Beyond T2 with three-electron density matrices: the methaniminium ion (H₂CNH₂⁺), (8e, 8o)

The model geometry is planar C2v, with these bond lengths in Å: C–N 1.28; C–H1, C–H2 1.09; N–H3, N–H4 1.02. Angles: H1–C–N 120°, H3–N–C 122°. H is the Coulomb Hamiltonian of 8 electrons in the 8 natural orbitals of a ¹A₁ CASSCF/cc-pVDZ solution, with 4 inner orbitals (3 a₁, 1 b₂) kept full. This finite model is defined by its integrals in double precision, and its lower bounds say nothing about the continuum.

Orbitals (C2v labels; main atomic weights):
1 (a₁): σ(C–N, N–H); N 2s 58%, C 2p 20%
2 (b₂): σ(N–H); N 2p 64%, H3/H4 1s 34%
3 (a₁): σ(C–N); N 2p 59%, H3/H4 1s 18%
4 (b₁): π(C–N); N 2p 68%, C 2p 32%
5 (b₁): π*(C–N); C 2p 60%, N 2p 29%, non-valence 11%
6 (a₁): σ*(C–N, N–H); H3/H4 1s 54%, N 2p 23%
7 (b₂): σ*(N–H); H3/H4 1s 58%, N 2p 30%, non-valence 10%
8 (a₁): σ*(C–N); C 2p 31%, N 2s 28%, C 2s 19%

The determinant Φ with occupations |22220000⟩ lies at −94.3924 hartree. E is H's lowest singlet eigenvalue, in millihartree (mEh) from there, and −E will be called the correlation energy. How much of the gap that the two-electron conditions leave do the four three-electron conditions close, and which of them matter?

Energy bounds are rounded outwards (lower ones down, upper ones up). The gaps and percentages that follow come from the printed numbers, except the last sentence's shares, which are rounded to add up to 100%.

⟨H⟩ is linear in the one- and two-electron density matrices (the moments), so its minimum under conditions that every state obeys is a lower bound, here certified in interval arithmetic. The minimizing moments are called the optimum. With annihilators a, occupations n = a†a and their total N, ⟨B†B⟩ ≥ 0 for any linear combination B of monomials aa (D), a†a† (Q) or a†a (G). For aaa (T1) or a†aa (T2), the three-electron terms cancel in ⟨B†B + BB†⟩ ≥ 0. The moments are spin-invariant, and obey the sum rules ⟨X(N − 8)⟩ = ⟨XS_z⟩ = 0 for X = 1 or a†a.

Full CI (492 ¹A₁ functions) gives a state Ψ with the leading weights |22220000⟩ 0.946, |22202000⟩ 0.017, |12211001⟩ 0.0046, |21120110⟩ 0.0043, |20220020⟩ 0.0036, |22111100⟩ 0.0035. Ψ proves E ≤ −120.5036 and is numerically exact, so a lower bound's gap to that is its own slack. With two-electron moments alone:
conditions | E ≥ | gap | gap over −E | seconds
DQG | −134.85 | 14.3464 | 12% | 0.1
DQG+T1 | −124.60 | 4.0964 | 3.4% | 0.3
DQG+T1+T2 | −120.925 | 0.4214 | 0.35% | 1.9

T1 and T2 each ask only that a sum of two squares be positive. With three-electron moments as further unknowns, each square can be held positive alone: ⟨B†B⟩ ≥ 0 for B of type aaa (D3) and a†a†a† (Q3), which add up to T1, and a†aa (E3) and a†a†a (F3), which add up to T2. The sum rules, now also with X = a†a†aa, tie the 56 electron triples to the 28 pairs. The unknowns grow from 352 to 4,488, and the new conditions are matrices of these sizes, by spatial symmetry.
operators | a₁ | a₂ | b₁ | b₂
D3, Q3, spin 1/2 | 52 | 32 | 42 | 42
D3, Q3, spin 3/2 | 12 | 16 | 14 | 14
E3, F3, spin 1/2 | 160 | 96 | 128 | 128
E3, F3, spin 3/2 | 64 | 48 | 56 | 56

Each line below adds some of them to DQG+T1+T2. An eigenvalue is the least value of a condition's mean square over B with coefficients of norm 1, and the last column has those below −10⁻⁵ of the conditions left out, at the optimum found. That optimum is uncertified. Its three-electron moments do not enter ⟨H⟩ and need not be unique, so one violated inequality can sometimes be mended at no cost, even where the whole condition cannot.
added | E ≥ | gap over −E | share of the DQG+T1+T2 gap closed | seconds | eigenvalues
D3 and Q3 | −120.925 | 0.35% | 0% | 52 | E3 −0.0027, F3 −0.0027
E3 | −120.6226 | 0.099% | 72% | 51 | Q3 −0.00038, F3 −0.00057
F3 | −120.6238 | 0.10% | 71% | 54 | D3 −0.00050, E3 −0.00076
E3 and F3 | −120.5383 | 0.029% | 92% | 61 | –
all four | −120.5378 | 0.028% | 92% | 62 | –

With D3 and Q3, the optimum violates F3, for example on orbitals 2 [σ(N–H)], 4 [π(C–N)], 5 [π*(C–N)] and 7 [σ*(N–H)]. Take B₁ = a†₅↑a†₇↑a₄↓ and B₂ = a†₂↑a†₄↑a₄↓.
rounded mean of | Ψ | optimum
B₁†B₁ = n₄↓(1−n₅↑)(1−n₇↑) = n₄↓ − n₄↓n₅↑ − n₄↓n₇↑ + n₄↓n₅↑n₇↑ | 0.95914 | 0.95876
B₂†B₂ = (1−n₂↑)(1−n₄↑)n₄↓ | 0.00040 | 0.00023
B₁†B₂ = n₄↓a†₂↑a†₄↑a₇↑a₅↑ | 0.01749 | 0.01807
In the last column the cross term's size exceeds the Cauchy–Schwarz limit √(0.95876×0.00023) = 0.01485. For B = B₁ − 40B₂, ⟨B†B⟩ = 0.95876 + 1600×0.00023 − 80×0.01807 = −0.11884, against 0.19994 in Ψ. T2 lets this pass, because the optimum's ⟨BB†⟩ is about 10, which makes up for it. Imposing this 2×2 block alone gains next to nothing.

With E3, the optimum violates F3, for example on orbitals 1 [σ(C–N, N–H)], 2 [σ(N–H)] and 7 [σ*(N–H)]. Take B₁ = a†₁↑a†₇↑a₇↓ and B₂ = a†₁↑a†₂↑a₂↓.
rounded mean of | Ψ | optimum
B₁†B₁ = (1−n₁↑)(1−n₇↑)n₇↓ = n₇↓ − n₁↑n₇↓ − n₇↑n₇↓ + n₁↑n₇↑n₇↓ | 0.00118 | 0.00118
B₂†B₂ = (1−n₁↑)(1−n₂↑)n₂↓ | 0.00022 | 0.00014
B₁†B₂ = (1−n₁↑)a†₂↑a†₇↓a₇↑a₂↓ | −0.00048 | −0.00048
In the last column the cross term's size exceeds the Cauchy–Schwarz limit √(0.00118×0.00014) = 0.00041. For B = B₁ + 2B₂, ⟨B†B⟩ = 0.00118 + 4×0.00014 − 4×0.00048 = −0.00018, against 0.00014 in Ψ. T2 lets this pass, because the optimum's ⟨BB†⟩ is about 0.0099, which makes up for it. Imposing this 2×2 block alone gains next to nothing.

With F3, the optimum violates E3, for example on orbitals 1 [σ(C–N, N–H)], 2 [σ(N–H)], 6 [σ*(C–N, N–H)], 7 [σ*(N–H)] and 8 [σ*(C–N)]. Take B₁ = a†₂↓a₆↑a₁↑, B₂ = a†₆↓a₈↑a₇↑ and B₃ = a†₇↓a₈↑a₆↑.
rounded mean of | Ψ | optimum
B₁†B₁ = n₁↑(1−n₂↓)n₆↑ = n₁↑n₆↑ − n₁↑n₂↓n₆↑ | 0.00255 | 0.00256
B₂†B₂ = (1−n₆↓)n₇↑n₈↑ | 0.00024 | 0.00036
B₃†B₃ = n₆↑(1−n₇↓)n₈↑ | 0.00022 | 0.00028
B₁†B₂ = a†₁↑a†₆↑a₂↓a†₆↓a₈↑a₇↑ = −a†₁↑a†₆↑a†₆↓a₈↑a₇↑a₂↓ | −0.00032 | −0.00033
B₁†B₃ = −n₆↑a†₁↑a†₇↓a₈↑a₂↓ | −0.00051 | −0.00051
B₂†B₃ = −n₈↑a†₇↑a†₇↓a₆↓a₆↑ | −0.00003 | −0.00028
For B = B₁ + 2B₂ + 3B₃, the last column gives ⟨B†B⟩ = 0.00256 + 4×0.00036 + 9×0.00028 − 4×0.00033 − 6×0.00051 − 12×0.00028 = −0.00122, against 0.00079 in Ψ. T2 lets this pass, because the optimum's ⟨BB†⟩ is about 0.041, which makes up for it. Imposing this 3×3 block alone gains next to nothing.

The optima can be compared with Ψ. In this selection, n with no arrow counts both spins, and S is an orbital's spin.
rounded mean of | Ψ | all four | DQG+T1+T2 | DQG
n₁ | 1.985 | 1.985 | 1.984 | 1.978
n₂, n₃ | 1.978 | 1.978 | 1.978 | 1.976
n₄ | 1.948 | 1.948 | 1.948 | 1.942
n₅ | 0.052 | 0.052 | 0.052 | 0.058
n₆, n₇ | 0.020 | 0.020 | 0.020 | 0.024
n₈ | 0.019 | 0.019 | 0.019 | 0.022
a†₅↑a†₅↓a₄↓a₄↑ | −0.131 | −0.131 | −0.131 | −0.136
a†₇↑a†₇↓a₂↓a₂↑ | −0.062 | −0.062 | −0.062 | −0.070
a†₆↑a†₆↓a₃↓a₃↑ | −0.045 | −0.045 | −0.045 | −0.044
S₄·S₅ | −0.008 | −0.008 | −0.008 | −0.007
S₂·S₇ | −0.005 | −0.005 | −0.005 | −0.004

So −120.5378 ≤ E ≤ −120.5036. The three-electron conditions divide the gap by about 0.4214/0.0342 = 12, for 33 times the run time. What is left is the sum of the certificate's squares in Ψ. In the one found, before rounding, F3 holds 50%, E3 holds 47% and the others 3%.